Barta's bound for the XXZ model on a 19-site fragment of the simple cubic lattice

For 19 spins 1/2, H = Σ (SᵢˣSⱼˣ + SᵢʸSⱼʸ + 0.5 SᵢᶻSⱼᶻ) over 30 bonds: 1–3, 1–7, 2–3, 2–9, 3–4, 3–5, 3–10, 4–11, 5–13, 6–7, 6–9, 7–8, 7–10, 7–15, 8–11, 9–10, 9–12, 9–16, 10–11, 10–13, 10–17, 11–14, 11–18, 12–13, 13–14, 13–19, 15–17, 16–17, 17–18, 17–19. Bound the lowest energy E with total Sᶻ = 1/2, and the step from E to the lowest energy with Sᶻ = 3/2.

Bounds are rounded outwards (lower ones down, upper ones up) unless marked “about”. Errors and the step's range come from the printed bounds.

Rotating the sublattice {3,7,9,11,13,17} by π about z (Marshall) makes every exchange element −1/2, so E ≥ min Hψ/ψ for any ψ > 0 on the 92,378 configurations with 9 spins down. If a counts antiparallel bonds, ψ = 1 has Hψ/ψ = 3.75 − 0.75a. As a is at most 25 and averages 30×2×9×10/(19×18) = 300/19, −15 ≤ E ≤ −8.092.

Take ψ = tᵃ with t = 1.16. Exchanging an antiparallel bond's spins adds −½t^(the change in a) to the diagonal energy. The worst configuration at each a:
a | configurations | down spins of the worst | Hψ/ψ
25 | 6 | {1,2,4,5,7,9,11,13,17} | −2.5 − ½(4t⁻¹ + 12t⁻³ + 8t⁻⁵ + t⁻⁷) ≥ −10.150
24 | 220 | {3,4,7,9,11,12,13,15,17} | −2.25 − ½(18t⁻³ + 6t⁻⁷) ≥ −9.078
23 | 240 | {2,4,5,7,9,11,13,15,17} | −2 − ½(3t + t⁻¹ + 14t⁻³ + 5t⁻⁵) ≥ −9.846
22 | 747 | {1,4,5,6,9,11,13,15,17} | −1.75 − ½(4t + 4t⁻¹ + 14t⁻³) ≥ −10.279
21 | 1990 | {2,3,6,8,10,11,13,15,16} | −1.5 − ½(3t + 12t⁻¹ + 6t⁻³) ≥ −10.335
20 | 2922 | {1,3,8,9,10,11,13,15,16} | −1.25 − ½(t³ + 4t + 11t⁻¹ + 4t⁻³) ≥ −10.374
19 | 6696 | {1,5,8,9,10,11,13,15,16} | −1 − ½(9t + 8t⁻¹ + 2t⁻³) ≥ −10.309
18 | 9922 | {4,5,7,9,10,11,13,15,16} | −0.75 − ½(2t³ + 8t + 8t⁻¹) ≥ −10.400
17 | 12,012 | {2,5,7,8,10,11,13,15,16} | −0.5 − ½(2t³ + 9t + 6t⁻¹) ≥ −9.868
16 | 15,120 | {4,5,6,7,9,10,11,13,15} | −0.25 − ½(t⁵ + 3t³ + 7t + 5t⁻¹) ≥ −9.857
15 | 13,600 | {1,4,7,9,11,12,14,15,16} | −½(6t³ + 5t + 4t⁻¹) ≥ −9.307
14 | 12,180 | {4,6,7,9…13,15} | 0.25 − ½(2t⁵ + 5t³ + 4t + 3t⁻¹) ≥ −9.366
13 | 8652 | {2,3,4,8…12,15} | 0.5 − ½(9t³ + 3t + t⁻¹) ≥ −8.696
12 | 4392 | {2,4,8,9,11,12,14,15,16} | 0.75 − ½(2t⁵ + 8t³ + 2t) ≥ −8.754
11 | 2856 | {4,6…12,15} | 1 − ½(t⁵ + 10t³) ≥ −7.855
10 | 531 | {6…14} | 1.25 − ½(2t⁷ + 8t³) ≥ −7.820
9 | 280 | {1,2,3,5…10} | 1.5 − ½(3t⁵ + 6t³) ≥ −6.334
8 | 12 | {1…8,15} | 1.75 − ½(2t⁷ + 2t⁵ + 4t³) ≥ −6.299
So E ≥ −10.400. Raising t worsens the row a = 18, and lowering it a = 20. Numerically, those values of a hold 18% and 12% of the true state's weight.

For comparison, a star of d bonds with Sᶻ = m has its lowest level at −Δ/4 − ½√((d+1)²/4 + (Δ² − 1)m²) if |m| ≤ (d − 1)/2, where Δ = 0.5 is the zz coupling. Its polarized states, at Δd/4, lie higher. H is the sum of the stars of 5 bonds around {3,7,9,11,13,17}, with the minima −0.125 − 6/4, so E ≥ −6×1.625 = −9.75.

The eigenvector certifies −9.13800 ≤ E ≤ −9.13799. Barta's and Rayleigh's bounds, each optimized, with parameters counted after symmetry and errors relative to that upper end:
  tᵃ (1 parameter, 0.2 s): −10.384 (14%) and −8.999 (1.5%)
  a factor per bond and site (4 parameters, 0.2 s): −9.975 (9.2%) and −9.066 (0.79%)
  + pairs at distance 2 (8 parameters, 0.3 s): −9.487 (3.8%) and −9.1301 (0.086%)
  + all pairs (10 parameters, 0.3 s): −9.421 (3.1%) and −9.1322 (0.063%)
Rayleigh's best t is about 1.199, and at its unrounded value Barta's bound is about −10.6.

With 8 spins down, such functions give [−9.378, −8.979]. So by them alone the step lies between −9.378 + 9.1322 = −0.2458 and −8.979 + 9.421 = 0.442, which doesn't even show its sign. That sector's eigenvector certifies [−8.99528, −8.99527], and the two eigenvectors narrow the difference to [0.14271, 0.14273].